Exactly solvable pieces for the spin-1 Heisenberg model on a partly bond-decorated maple-leaf lattice, J = (1, 1/2, 1/3, 1/3)

Spins 1 sit on the infinite maple-leaf lattice with an extra site on each bond of one kind. Its 2D cell has twelve sites (A1 to A6, B1 to B6), and A6(0,−1) is A6 shifted by (0,−1) cells. Each cell's 21 bonds form four symmetry classes:
class 1, J₁ = 1: A1–A2, A1–A3, A2–A3, A4–A5, A4–A6, A5–A6 (original bonds, making triangles)
class 2, J₂ = 1/2: A1–A6(0,−1), A2–A4, A3–A5(1,0) (original bonds, making dimers)
class 3, J₃ = 1/3: A1–B6, A2–B1, A3–B3, A4–B4, A5–B2, A6–B5 (making dimers)
class 4, J₄ = 1/3: A1–B2(1,0), A2–B5(0,−1), A3–B4, A4–B6(0,1), A5–B1, A6–B3(−1,0) (making dimers)
H = Σ J Sᵢ·Sⱼ counts each bond once, with ħ = 1. Bound the ground-state energy per site, e.

Decimal bounds are rounded outwards (lower ones down, upper ones up). Gaps and percentages come from the printed numbers.

Let cₖ be the mean of ⟨S·S⟩ over class k. The classes have 1/2, 1/4, 1/2 and 1/2 bonds per site, so e = (1/2)c₁ + (1/8)c₂ + (1/6)c₃ + (1/6)c₄. An operator inequality on a small piece, averaged over its symmetry copies, constrains c₁, c₂, c₃ and c₄ in any state. Minimizing e under such constraints gives a lower bound. A piece's sites are numbered as listed, and a sum of spins shares its letter with its quantum number.

Single bonds allow −2 ≤ c₁, c₂, c₃, c₄ ≤ 1, so e ≥ −23/12, with the optimum c = (−2, −2, −2, −2).

Stars.
(a) On the three-arm star {A1, A2, A3, B2(1,0)}, K = S₂+S₃+S₄ and T = S₁+K give S₁·K = (1/2)T(T+1) − (1/2)K(K+1) − 1, with minimum −4 at (K, T) = (3, 2) (next −3 at (2, 1), then −2 at (1, 0)). Its bonds 1–2, 1–3 (class 1) and 1–4 (class 4) give 2c₁ + c₄ ≥ −4, which the last optimum's −6 violates.
(b) On the four-arm star {A1, A2, A3, B6, A6(0,−1)}, K = S₂+S₃+S₄+S₅ and T = S₁+K give S₁·K = (1/2)T(T+1) − (1/2)K(K+1) − 1, with minimum −5 at (K, T) = (4, 3) (next −4 at (3, 2), then −3 at (2, 1)). Its bonds 1–2, 1–3 (class 1), 1–5 (class 2) and 1–4 (class 3) give 2c₁ + c₂ + c₃ ≥ −5, which the last optimum's −8 violates.
(c) The four-arm star {A1, A2, A3, B6, B2(1,0)} has the levels of (b). Its bonds 1–2, 1–3 (class 1), 1–4 (class 3) and 1–5 (class 4) give 2c₁ + c₃ + c₄ ≥ −5, which the last optimum's −8 violates.
(d) The four-arm star {A1, A2, A3, A6(0,−1), B2(1,0)} has the levels of (b). Its bonds 1–2, 1–3 (class 1), 1–4 (class 2) and 1–5 (class 4) give 2c₁ + c₂ + c₄ ≥ −5, which the last optimum's −8 violates.
By (a), (b), (c) and (d), e = (1/24)(2c₁ + c₄) + (1/12)(2c₁ + c₂ + c₃) + (1/12)(2c₁ + c₃ + c₄) + (1/24)(2c₁ + c₂ + c₄) ≥ −1/6 − 5/12 − 5/12 − 5/24 = −29/24, now at c = (−3/2, −1, −1, −1).

Simplices.
(e) On the triangle {A1, A2, A3}, T = S₁+S₂+S₃ gives S₁·S₂ + S₁·S₃ + S₂·S₃ = (1/2)T(T+1) − 3, with minimum −3 at T = 0 (next −2 at 1, then 0 at 2). Its three bonds of class 1 give 3c₁ ≥ −3, which the last optimum's −9/2 violates.
The new optimum also rests on a piece of an earlier kind.
(f) The three-arm star {A1, B6, A6(0,−1), B2(1,0)} has the levels of (a). Its bonds 1–3 (class 2), 1–2 (class 3) and 1–4 (class 4) give c₂ + c₃ + c₄ ≥ −4, which the last optimum's −3 satisfies.
By (f), (c) and (e), e = (1/8)(c₂ + c₃ + c₄) + (1/24)(2c₁ + c₃ + c₄) + (5/36)(3c₁) ≥ −1/2 − 5/24 − 5/12 = −9/8, now at c = (−1, −1, −1, −2).

Complete multipartite pieces gain nothing, as c = (−1, −1, −1, −2) still satisfies the one inequality kept for these pieces: c₁ + c₂ + c₃ + c₄ ≥ −6, from equal weights on the square {A1, A4(0,−1), B6, A6(0,−1)} (opposite corners first).

Pieces with weighted inner bonds.
(g) On the 5-site piece {A1, B6, A6(0,−1), A2, A3}, K = S₄+S₅, L = S₂+S₃+K and T = S₁+L give 2S₁·L + S₄·S₅ = T(T+1) − L(L+1) + (1/2)K(K+1) − 4, with minimum −9 at (K, L, T) = (1, 3, 2) and (2, 4, 3) (next −8 at (0, 2, 1)). Its bonds 1–4, 1–5, 4–5 (class 1), 1–3 (class 2) and 1–2 (class 3), counted with their weights, give 5c₁ + 2c₂ + 2c₃ ≥ −9, which the last optimum's −9 just meets.
(h) The 5-site piece {A1, B6, B2(1,0), A2, A3} has the levels of (g). Its bonds 1–4, 1–5, 4–5 (class 1), 1–2 (class 3) and 1–3 (class 4), counted with their weights, give 5c₁ + 2c₃ + 2c₄ ≥ −9, which the last optimum's −11 violates.
(i) The 5-site piece {A1, A6(0,−1), B2(1,0), A2, A3} has the levels of (g). Its bonds 1–4, 1–5, 4–5 (class 1), 1–2 (class 2) and 1–3 (class 4), counted with their weights, give 5c₁ + 2c₂ + 2c₄ ≥ −9, which the last optimum's −11 violates.
(j) On the 6-site piece {A1, B6, A6(0,−1), B2(1,0), A2, A3}, K = S₅+S₆, L = S₂+S₃+S₄+K and T = S₁+L give S₁·L + S₅·S₆ = (1/2)T(T+1) − (1/2)L(L+1) + (1/2)K(K+1) − 3, with minimum −6 at (K, L, T) = (0, 3, 2) and (1, 4, 3) (next −5). Its bonds 1–5, 1–6, 5–6 (class 1), 1–3 (class 2), 1–2 (class 3) and 1–4 (class 4) give 3c₁ + c₂ + c₃ + c₄ ≥ −6, which the last optimum's −7 violates.
By (g), (h), (i) and (j), e = (1/144)(5c₁ + 2c₂ + 2c₃) + (1/36)(5c₁ + 2c₃ + 2c₄) + (1/144)(5c₁ + 2c₂ + 2c₄) + (7/72)(3c₁ + c₂ + c₃ + c₄) ≥ −1/16 − 1/4 − 1/16 − 7/12 = −23/24, now at c = (−1, −1, −1, −1).

Trial states give upper bounds.
Point the spins in a plane, with A1 at 0°, A2 at 120°, A3 at 240°, A4 at 270°, A5 at 150°, A6 at 30°, B1 at 315°, B2 at 315°, B3 at 75°, B4 at 75°, B5 at 195°, B6 at 195°, and turn them by 240° and 240° per cell along the two axes. Then c₁ = cos 120°, c₂ = cos 150°, c₃ = cos 165° and c₄ = cos 165°, so e ≤ −0.6802.
Put A3, A4, A6, B1, B2 and B6 down and A1, A2, A5, B3, B4 and B5 up, reversing with each step along the second axis. Then 4 of 6, 2 of 3, 6 of 6 and 6 of 6 bonds are antiparallel, so c = (−1/3, −1/3, −1, −1) and e ≤ −13/24 < −0.5416.
On each antiparallel bond, with i up and j down, now apply exp(−2iθ SˣᵢSʸⱼ), and write s = sin θ, u = cos θ. These gates commute, and a partner of spin S shortens a site's mean spin by u^(2S). Summing 2S over a site's partners gives m = 6 (A1, A6), 8 (A2, A4), 10 (A3, A5) and 4 (B1, B2, B3, B4, B5, B6). With g = uᵐ⁻¹, a gated bond's ⟨S·S⟩ is multiplied by gᵢgⱼ + s(gᵢ + gⱼ), and any other's by u^(2S) for each partner that its ends don't share:
  c₁ = (1/3)u¹⁰ − (1/3)u¹⁴ − (1/3)u¹⁶ − (1/3)su⁵ − (1/3)su⁷ − (2/3)su⁹
  c₂ = (1/3)u¹² − (1/3)u¹⁴ − (1/3)u¹⁸ − (2/3)su⁷ − (2/3)su⁹
  c₃ = −(1/3)u⁸ − (1/3)u¹⁰ − (1/3)u¹² − su³ − (1/3)su⁵ − (1/3)su⁷ − (1/3)su⁹
  c₄ = −(1/3)u⁸ − (1/3)u¹⁰ − (1/3)u¹² − su³ − (1/3)su⁵ − (1/3)su⁷ − (1/3)su⁹
At s = 0.18, c ≈ (−0.4503, −0.4494, −1.1803, −1.1803) and e ≤ −0.6747.
Or isolate the triangles {A1, A2, A3} and {A4, A5, A6}, repeated in every cell, and leave the other six spins unpolarized. Rotation-averaged ground states make all other bonds vanish. On {A1, A2, A3}, the levels are those of (e). So e ≤ (−2 × 3)/12 = −1/2 = −0.5.

Each row keeps the pieces above it, except in the last column. Gaps run from the exact fractions above to the −0.6802 of the coplanar state, relative to its magnitude.
pieces added | inequalities kept for these pieces (the strongest for each left side) | e ≥ | gap | e ≥ from these and single bonds
single bonds | 8 | −1.9167 | 182% | −1.9167
stars | 19 | −1.2084 | 78% | −1.2084
simplices | 1 | −1.1250 | 65% | −1.4167
complete multipartite pieces | 1 | −1.1250 | 65% | −1.6667
pieces with weighted inner bonds | 30 | −0.9584 | 41% | −0.9584
The last column also rests on:
  for simplices, e = (1/8)c₂ + (1/6)c₃ + (1/6)c₄ + (1/6)(3c₁) ≥ −1/4 − 1/3 − 1/3 − 1/2 = −17/12
  for complete multipartite pieces, e = (3/8)c₁ + (1/24)c₃ + (1/24)c₄ + (1/8)(c₁ + c₂ + c₃ + c₄) ≥ −3/4 − 1/12 − 1/12 − 3/4 = −5/3
Of the inequalities kept in all rows together, 40 aren't printed above, as no bound in the table needs them.

So −0.9584 ≤ e ≤ −0.6802. The coplanar state, with c ≈ (−0.5, −0.8660, −0.9659, −0.9659), leaves slack 2.8362 in (g), 2.6364 in (h), 2.8362 in (i) and 1.7022 in (j). Multiplied by 1/144, 1/36, 1/144 and 7/72, that is 7.1%, 26.3%, 7.1% and 59.5% of the gap of 0.2782. With e ≤ −0.6802, single bonds and the lettered inequalities force −1.000 ≤ c₁ ≤ −0.027; c₃ ≤ 0.919; c₄ ≤ 0.919.

Varying J₃ alone also uses:
  5c₁ + 2c₄ ≥ −7, from weights 2 (1–2, 1–3, 1–4) and 1 (3–4) on the tailed triangle {A1, B2(1,0), A2, A3}
  5c₁ + 2c₂ + 2c₃ + 2c₄ ≥ −11, from weights 2 (1–2, 1–3, 1–4, 1–5, 1–6) and 1 (5–6) on the 6-site piece {A1, B6, A6(0,−1), B2(1,0), A2, A3}
The bound is then a broken line:
J₃ | optimal c | e ≥
0 to 2/5 | (−1, −1, −1, −1) | −19/24 − (1/2)J₃
2/5 to 2 | (−3/5, −1, −2, −1) | −71/120 − J₃